A spin-8 Bose gas with collision energies 7, 5, 3, 2, 1, 6, 0, 5, 6: bounds for all particle numbers

N bosons of spin f = 8 share one spatial mode, so each has 17 states. With n_F the number of pairs of total spin F = 0, 2, 4, 6, 8, 10, 12, 14, 16,
H = 7 n₀ + 5 n₂ + 3 n₄ + 2 n₆ + n₈ + 6 n₁₀ + 5 n₁₄ + 6 n₁₆.
Bound the ground-state energy E_N for every N, and the energy per pair e = lim 2E_N/N².

Bounds are rounded outwards (lower ones down, upper ones up), and the certificate's constant and x_F terms down. Gaps and percentages come from the printed numbers, and pair fractions are rounded to sum to 1.

The energy per pair is linear in the fractions x_F of pairs with each F, and any condensate bounds it from above. In one Zeeman state the x_F are squared Clebsch–Gordan coefficients, and the energies are about 6 for |8⟩, 5.516 for |7⟩, 3.657 for |6⟩, 4.713 for |5⟩, 3.840 for |4⟩, 3.741 for |3⟩, 3.810 for |2⟩, 4.036 for |1⟩ and 4.196 for |0⟩. The lowest has x = (0, 0, 0, 0, 0, 0, 91/261, 70/279, 360/899). Among all superpositions of two Zeeman states, the following have the two lowest interior minima. The state √p |6⟩ + √(1 − p) |−3⟩ has at most 3.6572 p² + 3.7414 (1 − p)² + 3.4068 p(1 − p), which is at most 2.701 at p = 0.511. The state √p |7⟩ + √(1 − p) |−2⟩ has at most (171/31) p² + 3.8102 (1 − p)² + 3.2203 p(1 − p), which is at most 3.018 at p = 9/25. Varying all 17 amplitudes gives e ≤ 2.614, with x ≈ (0, 0.004, 0.120, 0.073, 0.162, 0.011, 0.289, 0.186, 0.155).

For k = 1, …, 16, the rank-k multipole's square, N + 2 Σ R_k(F) n_F with the 6j symbol R_k(F) = 17{8 8 F; 8 8 k}, isn't negative. So G_k = Σ R_k(F) x_F ≥ −1/(N − 1), which tends to 0. Minimizing over the x_F under such conditions bounds e from below. Start from e ≥ 0 at x₁₂ = 1, and each time impose the violated one that gains most. Only the closest runners-up are named, and bounds come from the unrounded minima.
1. G₂ = (2280 x₀ + 1999 x₂ + 1390 x₄ + 565 x₆ − 300 x₈ − 965 x₁₀ − 1126 x₁₂ − 415 x₁₄ + 1600 x₁₆)/2280 is −0.494 there. Imposing G₂ ≥ 0 gives e ≥ 1.331, at x₆ ≈ 0.666 and x₁₂ ≈ 0.334. In its place, G₇ (which was −0.31) would give 1.277, G₆ (which was −0.21) would give 0.377 and G₃ (which was −0.14) would give 0.244.
2. G₁ = (−72 x₀ − 69 x₂ − 62 x₄ − 51 x₆ − 36 x₈ − 17 x₁₀ + 6 x₁₂ + 33 x₁₄ + 64 x₁₆)/72 is −0.444 there. Imposing G₁ ≥ 0 gives e ≥ 1.852, at x₄ = 88/357, x₁₂ = 280/493 and x₁₆ = 113/609. In its place, G₇ (which was −0.24) would give 1.341, G₁₃ (which was −0.13) would give 1.338 and G₆ (which was −0.14) would give 1.338.
3. G₇ = (−511290 x₀ − 27807 x₂ + 214705 x₄ − 106035 x₆ − 79875 x₈ + 162565 x₁₀ − 159159 x₁₂ + 200265 x₁₄ + 16900 x₁₆)/511290 is −0.0672 there. Imposing G₇ ≥ 0 gives e ≥ 2.180, at x₄ ≈ 0.257, x₁₂ ≈ 0.491, x₁₄ ≈ 0.103 and x₁₆ ≈ 0.149. In its place, G₆ (which was −0.21) would give 1.978.
4. G₆ = (136344 x₀ + 33787 x₂ − 57638 x₄ − 14231 x₆ + 48156 x₈ − 12701 x₁₀ − 29146 x₁₂ + 47489 x₁₄ + 10816 x₁₆)/136344 is −0.166 there. Imposing G₆ ≥ 0 gives e ≥ 2.417, at x₄ ≈ 0.162, x₈ ≈ 0.203, x₁₂ ≈ 0.322, x₁₄ ≈ 0.150 and x₁₆ ≈ 0.163. In its place, G₃ (which was −0.12) would give 2.402.
5. G₁₁ = (−78660 x₀ + 38985 x₂ − 29325 x₄ + 25845 x₆ − 25074 x₈ + 19861 x₁₀ + 17561 x₁₂ + 1721 x₁₄ + 16 x₁₆)/78660 is −0.0499 there. Imposing G₁₁ ≥ 0 gives e ≥ 2.518, at x₂ ≈ 0.040, x₄ ≈ 0.144, x₈ ≈ 0.150, x₁₂ ≈ 0.348, x₁₄ ≈ 0.175 and x₁₆ ≈ 0.143. In its place, G₈ (which was −0.046) would give 2.507.
6. G₃ = (−1596 x₀ − 1211 x₂ − 469 x₄ + 301 x₆ + 714 x₈ + 505 x₁₀ − 231 x₁₂ − 735 x₁₄ + 784 x₁₆)/1596 is −0.066 there. Imposing G₃ ≥ 0 gives e ≥ 2.571, at x₄ ≈ 0.130, x₆ ≈ 0.072, x₈ ≈ 0.154, x₁₀ ≈ 0.012, x₁₂ ≈ 0.301, x₁₄ ≈ 0.176 and x₁₆ ≈ 0.155. In its place, G₈ (which was −0.028) would give 2.526.
All 16 now hold. As Σ x_F = 1,
7 x₀ + 5 x₂ + 3 x₄ + 2 x₆ + x₈ + 6 x₁₀ + 5 x₁₄ + 6 x₁₆ ≥ 2.5711 + 1.031 G₂ + 1.175 G₁ + 7.703 G₇ + 0.7121 G₆ + 3.528 G₁₁ + 2.746 G₃ + 17.8378 x₀ + 3.2285 x₂,
so for every N, 2.5711 N(N − 1) − 16.8951 N ≤ 2E_N ≤ 2.614 N(N − 1). This certificate is rounded.

Unrounded, the best condensate has, for k ≤ 8, G₁ ≈ 0.0048, G₂ ≈ 0.00018, G₃ ≈ 0.00011, G₄ ≈ 0.020, G₅ ≈ 0.14, G₆ ≈ 0.014, G₇ ≈ 0.0014, G₈ ≈ 0.011. With its energy rounded up to 2.614, the excess of 0.0429 over 2.5711 comes from the certificate's terms (multiplier times value in the unrounded state), led by 3.2285·0.00366 for x₂ (28%), 7.703·0.00141 for G₇ (25%), 0.7121·0.0142 for G₆ (24%), 1.175·0.00480 for G₁ (13%) and 3.528·0.000904 for G₁₁ (7%). The other 3% is rounding and smaller terms.

Any q of the bosons have at least the q-particle ground energy, so that energy per pair also bounds e. It can be taken for the plain H, or after subtracting the best multiples of the G_k.
q | levels | e ≥, plain | e ≥, with G_k | gap | time
2 | 9 | 0.000 | 2.571 | 3.8% | 4 ms
3 | 41 | 0.977 | 2.571 | 3.8% | 0.2 s
4 | 177 | 1.300 | 2.571 | 3.8% | 5 s
Gaps are shares of 571/153 − 2.614, the gain over the mean pair energy. So 2.571 ≤ e ≤ 2.614. With the energy capped at that upper bound, the linear program proves that the optimal condensate has x₀ ≤ 0.003 and a spin per boson, √(72 G₁), of at most 1.62.

At finite N, the bounds on E_N are:
N | ≥ (same certificate) | ≥ (linear program at this N) | ≤ (diagonalization) | ≤ (condensate)
4 | −18.4 | 2.5 | 7.9 | 15.7
5 | −16.6 | 6.5 | 16.5 | 26.2
6 | −12.2 | 11.9 | 25.9 | 39.3
8 | 4.4 | 31.7 | 57.8 | 73.2